Envelope bounds from Coulomb and oscillator tangents

A particle in three dimensions has H = −∇² + V with V = 2 ln r (ħ²/2m = 1). E(n, ℓ) is the level with n radial nodes and angular momentum ℓ. Enclose E(0, 0), E(0, 1) and E(0, 2).

Bounds are rounded outwards (lower ones down, upper ones up). Percentage gaps come from the rounded numbers as printed.

Here V′ = 2/r, and
  (r²V′)′ = 2 ≥ 0
  (V′/r)′ = −4/r³ ≤ 0
So V is convex in −1/r and concave in r². It lies above each tangent A − Z/r, with levels A − Z²/(2n + 2ℓ + 2)², and below each tangent B + ω²r², with levels B + ω(4n + 2ℓ + 3).

E(0, 0). The best Coulomb contact solves r³V′ = 2, near r = 1.00. At r = 1, Z = r²V′ = 2 and A = V + rV′ = 2, so E ≥ 2 − 1² = 1. For the oscillator r³V′ = 9/2 near 1.50. At r = 3/2, ω² = V′/(2r) = 4/9 and B = V − rV′/2 = 2 ln(3/2) − 1, so E ≤ 2 ln(3/2) − 1 + 3√(4/9) = 1 + 2 ln(3/2) < 1.82.

E(0, 1). The best Coulomb contact solves r³V′ = 8, near r = 2.00. At r = 2, Z = r²V′ = 4 and A = V + rV′ = 2 + 2 ln 2, so E ≥ 2 + 2 ln 2 − 1² = 1 + 2 ln 2 > 2.38. For the oscillator r³V′ = 25/2 near 2.50. At r = 5/2, ω² = V′/(2r) = 4/25 and B = V − rV′/2 = 2 ln(5/2) − 1, so E ≤ 2 ln(5/2) − 1 + 5√(4/25) = 1 + 2 ln(5/2) < 2.84.

E(0, 2). The best Coulomb contact solves r³V′ = 18, near r = 3.00. At r = 3, Z = r²V′ = 6 and A = V + rV′ = 2 + 2 ln 3, so E ≥ 2 + 2 ln 3 − 1² = 1 + 2 ln 3 > 3.19. For the oscillator r³V′ = 49/2 near 3.50. At r = 7/2, ω² = V′/(2r) = 4/49 and B = V − rV′/2 = 2 ln(7/2) − 1, so E ≤ 2 ln(7/2) − 1 + 7√(4/49) = 1 + 2 ln(7/2) < 3.51.

The bounds, and their gap as a share of the state's kinetic energy, are
level | lower | upper | numerical (uncertified) | kinetic energy (uncertified) | gap
E(0, 0) | 1.00 | 1.82 | 1.396 | 1.00 | 82%
E(0, 1) | 2.38 | 2.84 | 2.589 | 1.00 | 46%
E(0, 2) | 3.19 | 3.51 | 3.333 | 1.00 | 32%